A sum of squares for the transverse-field Ising model on an octahedron

Each site has a spin ½ with Pauli matrices X, Y, Z, and a string is a product of these. Enclose the lowest eigenvalue E₀ of
  (a) H = −2Z₁Z₂ − 2Z₁Z₃ − 2Z₁Z₄ − 2Z₁Z₅ − 2Z₂Z₃ − 2Z₂Z₄ − 2Z₂Z₆ − 2Z₃Z₅ − 2Z₃Z₆ − 2Z₄Z₅ − 2Z₄Z₆ − 2Z₅Z₆ − X₁ − X₂ − X₃ − X₄ − X₅ − X₆
  (b) H = Z₁Z₂ + Z₁Z₃ + Z₁Z₄ + Z₁Z₅ + Z₂Z₃ + Z₂Z₄ + Z₂Z₆ + Z₃Z₅ + Z₃Z₆ + Z₄Z₅ + Z₄Z₆ + Z₅Z₆ − X₁ − X₂ − X₃ − X₄ − X₅ − X₆
  (c) H = −2Z₁Z₂ − 2Z₁Z₃ − 2Z₁Z₄ − 2Z₁Z₅ − 2Z₂Z₃ − 2Z₂Z₄ − 2Z₂Z₆ − 2Z₃Z₅ − 2Z₃Z₆ − 2Z₄Z₅ − 2Z₄Z₆ − 2Z₅Z₆ − 5X₁ − 5X₂ − 5X₃ − 5X₄ − 5X₅ − 5X₆

Bounds are rounded outwards (lower ones down, upper ones up). Percentages come from the rounded numbers as printed.

(a) Giving each term its own lowest eigenvalue, E₀ ≥ −30. The aim is to write the energy as a constant plus squares A†A, whose means cannot be negative. H is unchanged by the site permutations (1 2 3 6 5 4), (1 6) and (1 2 6 5). Average the ground state over the group that these generate, and write ≃ between operators that then have equal means. Then H ≃ −24Z₁Z₂ − 6X₁. In A†A, two strings with real coefficients leave a cross term only if they commute, and a relative factor i reverses that. Take
  A₁ = 6 + Z₂Z₃ − 9Z₂Z₄ + 2iZ₂Y₄ + 2Z₂Z₅
    A₁†A₁ = 126 + 12Z₂Z₃ − 108Z₂Z₄ + 24Z₂Z₅ − 18Z₃Z₄ + 4Z₃Z₅ − 36X₄ − 36Z₄Z₅ ≃ 126 − 128Z₁Z₂ + 6Z₁Z₆ − 36X₁
Let W = A₁†A₁, and compare it with the energy term by term:
operator | coefficient in W | in 6H
Z₁Z₂ | −128 | −144
X₁ | −36 | −36
Z₁Z₆ | 6 | 0
1 | 126 | 0
So 6H ≃ W − 126 − 16Z₁Z₂ − 6Z₁Z₆. As ⟨W⟩ ≥ 0 and no string's mean exceeds 1 in size, E₀ ≥ (−126 − 16 − 6)/6 = −74/3 ≥ −24.6667.

For an upper bound, take the uniform mixture with Z₁Z₂ = Z₁Z₃ = Z₂Z₄ = Z₄Z₅ = Z₂Z₆ = 1. Only products of the fixed strings have nonzero means, so ⟨Z₁Z₄⟩ = ⟨Z₁Z₅⟩ = ⟨Z₂Z₃⟩ = ⟨Z₃Z₅⟩ = ⟨Z₃Z₆⟩ = ⟨Z₄Z₆⟩ = ⟨Z₅Z₆⟩ = 1, ⟨X₁⟩ = ⟨X₂⟩ = ⟨X₃⟩ = ⟨X₄⟩ = ⟨X₅⟩ = ⟨X₆⟩ = 0. This gives ⟨H⟩ = −2 − 2 − 2 − 2 − 2 − 2 − 2 − 2 − 2 − 2 − 2 − 2 = −24.

Hence −24.6667 ≤ E₀ ≤ −24, a gap of 2.8% of the trial energy's depth below the spectrum's mean (at 0). Numerically (uncertified) E₀ ≈ −24.3757, so the upper bound has 56% of the slack.

(b) Term by term, E₀ ≥ −18. Average as before. Then H ≃ 12Z₁Z₂ − 6X₁. Take
  A₁ = 11 + 3Z₁Z₂ + 5Z₁Z₃ + 3Z₁Z₄ + 4Z₁Z₅ + 3Z₃Z₅ − 2Z₄Z₅ − 9X₁ + 3iY₄Z₅ − 2Z₁Z₆
    A₁†A₁ = 287 + 66Z₁Z₂ + 134Z₁Z₃ + 50Z₁Z₄ + 106Z₁Z₅ + 106Z₃Z₅ − 20Z₄Z₅ − 198X₁ − 44Z₁Z₆ + 30Z₂Z₃ + 18Z₂Z₄ + 24Z₂Z₅ + 18Z₁Z₂Z₃Z₅ − 12Z₁Z₂Z₄Z₅ − 12Z₂Z₆ + 18Z₃Z₄ − 2Z₁Z₃Z₄Z₅ − 20Z₃Z₆ + 18Z₁X₄Z₅ − 12Z₄Z₆ − 16Z₅Z₆ − 54X₁Z₃Z₅ − 12Z₁Z₃Z₅Z₆ + 36X₁Z₄Z₅ − 12X₄ + 8Z₁Z₄Z₅Z₆ ≃ 287 + 430Z₁Z₂ − 210X₁ − 2Z₁Z₆
Let W = A₁†A₁:
operator | in W | in 36H
Z₁Z₂ | 430 | 432
X₁ | −210 | −216
Z₁Z₆ | −2 | 0
1 | 287 | 0
So 36H ≃ W − 287 + 2Z₁Z₂ − 6X₁ + 2Z₁Z₆. Thus E₀ ≥ (−287 − 2 − 6 − 2)/36 = −33/4 = −8.25.

For an upper bound, take these blocks side by side (unnormalized, with Z = 1 on ↑):
  |↑↑↑⟩ + 2|↑↑↓⟩ + |↑↓↑⟩ + |↑↓↓⟩ + 4|↓↑↑⟩ + 4|↓↑↓⟩ + 2|↓↓↑⟩ + |↓↓↓⟩ on sites 1, 2 and 4, with ⟨X₁⟩ = ⟨X₂⟩ = ⟨Z₂⟩ = 15/22, ⟨Z₁⟩ = −15/22, ⟨X₄⟩ = 21/22, ⟨Z₄⟩ = 0, ⟨Z₁Z₂⟩ = −6/11, ⟨Z₁Z₄⟩ = ⟨Z₂Z₄⟩ = −3/22
  |↑↑↑⟩ + 4|↑↑↓⟩ + |↑↓↑⟩ + 2|↑↓↓⟩ + 2|↓↑↑⟩ + 4|↓↑↓⟩ + |↓↓↑⟩ + |↓↓↓⟩ on sites 3, 5 and 6, with ⟨X₃⟩ = 21/22, ⟨Z₃⟩ = 0, ⟨X₅⟩ = ⟨Z₅⟩ = ⟨X₆⟩ = 15/22, ⟨Z₆⟩ = −15/22, ⟨Z₃Z₅⟩ = ⟨Z₃Z₆⟩ = −3/22, ⟨Z₅Z₆⟩ = −6/11
A term's mean is the product of its parts' means in the blocks. This gives ⟨H⟩ = −6/11 − 3/22 + (−15/22)·(15/22) − 3/22 + (15/22)·(−15/22) − 3/22 − 3/22 − 6/11 − 15/22 − 15/22 − 21/22 − 21/22 − 15/22 − 15/22 = −1743/242 ≤ −7.2024.

Hence −8.25 ≤ E₀ ≤ −7.2024, a gap of 15% of the trial energy's depth below the spectrum's mean (at 0). Numerically E₀ ≈ −7.8679, so the upper bound has 64% of the slack.

(c) Term by term, E₀ ≥ −54. Average as before. Then H ≃ −24Z₁Z₂ − 30X₁. Take
  A₁ = 11 − 4Z₁Z₄ − 4Z₂Z₄ − 8X₄
    A₁² = 217 − 88Z₁Z₄ − 88Z₂Z₄ − 176X₄ + 32Z₁Z₂ ≃ 217 − 144Z₁Z₂ − 176X₁
Let W = A₁²:
operator | in W | in 6H
Z₁Z₂ | −144 | −144
X₁ | −176 | −180
1 | 217 | 0
So 6H ≃ W − 217 − 4X₁. Thus E₀ ≥ (−217 − 4)/6 = −221/6 ≥ −36.8334.

For an upper bound, take these blocks side by side:
  6|↑↑⟩ + 2|↑↓⟩ + 2|↓↑⟩ + |↓↓⟩ on sites 1 and 5, with ⟨X₁⟩ = ⟨X₅⟩ = 28/45, ⟨Z₁⟩ = ⟨Z₅⟩ = 7/9, ⟨Z₁Z₅⟩ = 29/45
  6|↑↑⟩ + 2|↑↓⟩ + 2|↓↑⟩ + |↓↓⟩ on sites 2 and 4, with ⟨X₂⟩ = ⟨X₄⟩ = 28/45, ⟨Z₂⟩ = ⟨Z₄⟩ = 7/9, ⟨Z₂Z₄⟩ = 29/45
  6|↑↑⟩ + 2|↑↓⟩ + 2|↓↑⟩ + |↓↓⟩ on sites 3 and 6, with ⟨X₃⟩ = ⟨X₆⟩ = 28/45, ⟨Z₃⟩ = ⟨Z₆⟩ = 7/9, ⟨Z₃Z₆⟩ = 29/45
This gives ⟨H⟩ = −2·(7/9)·(7/9) − 2·(7/9)·(7/9) − 2·(7/9)·(7/9) − 2·(29/45) − 2·(7/9)·(7/9) − 2·(29/45) − 2·(7/9)·(7/9) − 2·(7/9)·(7/9) − 2·(29/45) − 2·(7/9)·(7/9) − 2·(7/9)·(7/9) − 2·(7/9)·(7/9) − 5·(28/45) − 5·(28/45) − 5·(28/45) − 5·(28/45) − 5·(28/45) − 5·(28/45) = −1504/45 ≤ −33.4222.

Hence −36.8334 ≤ E₀ ≤ −33.4222, a gap of 10% of the trial energy's depth below the spectrum's mean (at 0). Numerically E₀ ≈ −34.5344, so the lower bound has 67% of the slack.